Adding strictly correlated electrons to 7 sites of a triangular lattice

A finite lattice model has any number of electrons, at most one per site. Along two unit vectors at 60°, the sites are A (1,0), B (0,1), C (6,0), D (7,0), E (5,1), F (6,1), G (5,2):

   A         C D
  B         E F
             G

The softened Coulomb pair energy 200/√(r² + 2) is rounded to w = 115, 89, 82, 42, 38, 37, 35, 32, 30 at squared distances r² = 1, 3, 4, 21, 25, 28, 31, 36, 43. For 0 ≤ x ≤ 0.9 the mean occupations are ρ = A 0.6, B 0.1 + x, C x, D 0.3, E 0.4, F 0.4, G 0.6. A plan is a mixture of configurations (lists of occupied sites) with these means, and V(x) is the least mean repulsion of any plan.

The pair energies are
    B  C   D   E   F   G
A 115 38  32  42  35  37
B     35  30  38  32  35
C        115 115 115  89
D             89 115  82
E                115 115
F                    115

Lower bounds. For a potential u on the sites, let c be the least of repulsion minus summed u over the 128 configurations. Averaging over a plan gives V(x) ≥ c + Σ u_i ρ_i(x), a line of slope u_B + u_C. Each u below is optimal at the stated x, and a configuration that attains c is in brackets.
1. At x = 0, u = (75, 70, 129, 116, 155, 148, 148) has c = 164 − 352 = −188 (ACG) and Σuρ = 296.8 + 199x, so V ≥ 108.8 + 199x.
2. At x = 0.9, u = (222, 215, 297, 259, 300, 287, 266) has c = 608 − 1259 = −651 (ABCDG) and Σuρ = 626.8 + 512x, so V ≥ −24.2 + 512x.
3. Lines 1 and 2 cross at x ≈ 0.42, where u = (186, 180, 241, 228, 244, 256, 232) has c = 331 − 826 = −495 (ABDG) and Σuρ = 537.2 + 421x, so V ≥ 42.2 + 421x.
4. Lines 2 and 3 cross at x ≈ 0.73, where u = (192, 185, 267, 229, 270, 260, 239) has c = 370 − 904 = −534 (ABCF) and Σuρ = 557.8 + 452x, so V ≥ 23.8 + 452x.
5. Lines 3 and 4 cross at x ≈ 0.59, where u = (188, 182, 243, 228, 246, 256, 232) has c = 370 − 869 = −499 (ABCF) and Σuρ = 539.4 + 425x, so V ≥ 40.4 + 425x.
6. Lines 4 and 5 cross at x ≈ 0.61, where u = (188, 183, 265, 227, 268, 262, 239) has c = 370 − 898 = −528 (ABCF) and Σuρ = 554.6 + 448x, so V ≥ 26.6 + 448x.

Upper bounds. At both ends, and wherever the highest line changes, a plan attains it:
x = 0: 0.3 ADG + 0.3 AF + 0.3 EG + 0.1 BEF costs 0.3·151 + 0.3·35 + 0.3·115 + 0.1·185 = 108.8.
Lines 1 and 3, x = 66.6/222 = 0.3: 0.4 BEF + 0.3 ACG + 0.3 ADG costs 0.4·185 + 0.3·164 + 0.3·151 = 168.5.
Lines 3 and 5, x = 1.8/4 = 0.45: 0.3 ACG + 0.25 BEF + 0.15 ABDG + 0.15 ACF + 0.15 BDEG costs 0.3·164 + 0.25·185 + 0.15·331 + 0.15·188 + 0.15·389 = 231.65.
Lines 5 and 6, x = 13.8/23 = 0.6: 0.3 ABCF + 0.3 ACG + 0.3 BDEG + 0.1 BEF costs 0.3·370 + 0.3·164 + 0.3·389 + 0.1·185 = 295.4.
Lines 6 and 4, x = 2.8/4 = 0.7: 0.4 ABCF + 0.3 BDEG + 0.2 ACG + 0.1 BCEG costs 0.4·370 + 0.3·389 + 0.2·164 + 0.1·427 = 340.2.
Lines 4 and 2, x = 48/60 = 0.8: 0.4 ABCF + 0.2 BCEG + 0.2 BDEG + 0.1 ABCG + 0.1 ACDG costs 0.4·370 + 0.2·427 + 0.2·389 + 0.1·349 + 0.1·393 = 385.4.
x = 0.9: 0.4 ABCF + 0.3 BCEG + 0.2 ABCDG + 0.1 BDEG costs 0.4·370 + 0.3·427 + 0.2·608 + 0.1·389 = 436.6.
Mixing neighbouring plans attains it in between, so V is exact throughout. Its greatest sag below its end-to-end chord is 49.57, and relative to that the largest gap was 56% with 2 lines, 8.5% with 3, 1.2% with 4 and 0.69% with 5.

At a kink two potentials are optimal, so their difference stops a combination of counts n from fluctuating:
x | slope | in every optimal plan
0.3 | 199 → 421 | 112n(CD) + 111n(A) + 110n(B) + 108n(F) + 89n(E) + 84n(G) = 307, and also n(AB) = 1
0.45 | 421 → 425 | n(ABCE) = 2
0.6 | 425 → 448 | 22n(CE) + 7n(G) + 6n(F) + n(B) − n(D) = 29, and also n(CE) = 1
0.7 | 448 → 452 | 2n(A) + n(BCDE) − n(F) = 3, and also n(ACDE) = 2
0.8 | 452 → 512 | 10n(ABCDE) + 9n(FG) = 39
For any bias b between 199 and 421, V(x) − bx is least at x = 0.3. Of the slope's overall rise of 313, the kinks where the total number is sharp carry 222 at x = 0.3 (three electrons) and 60 at x = 0.8 (four electrons).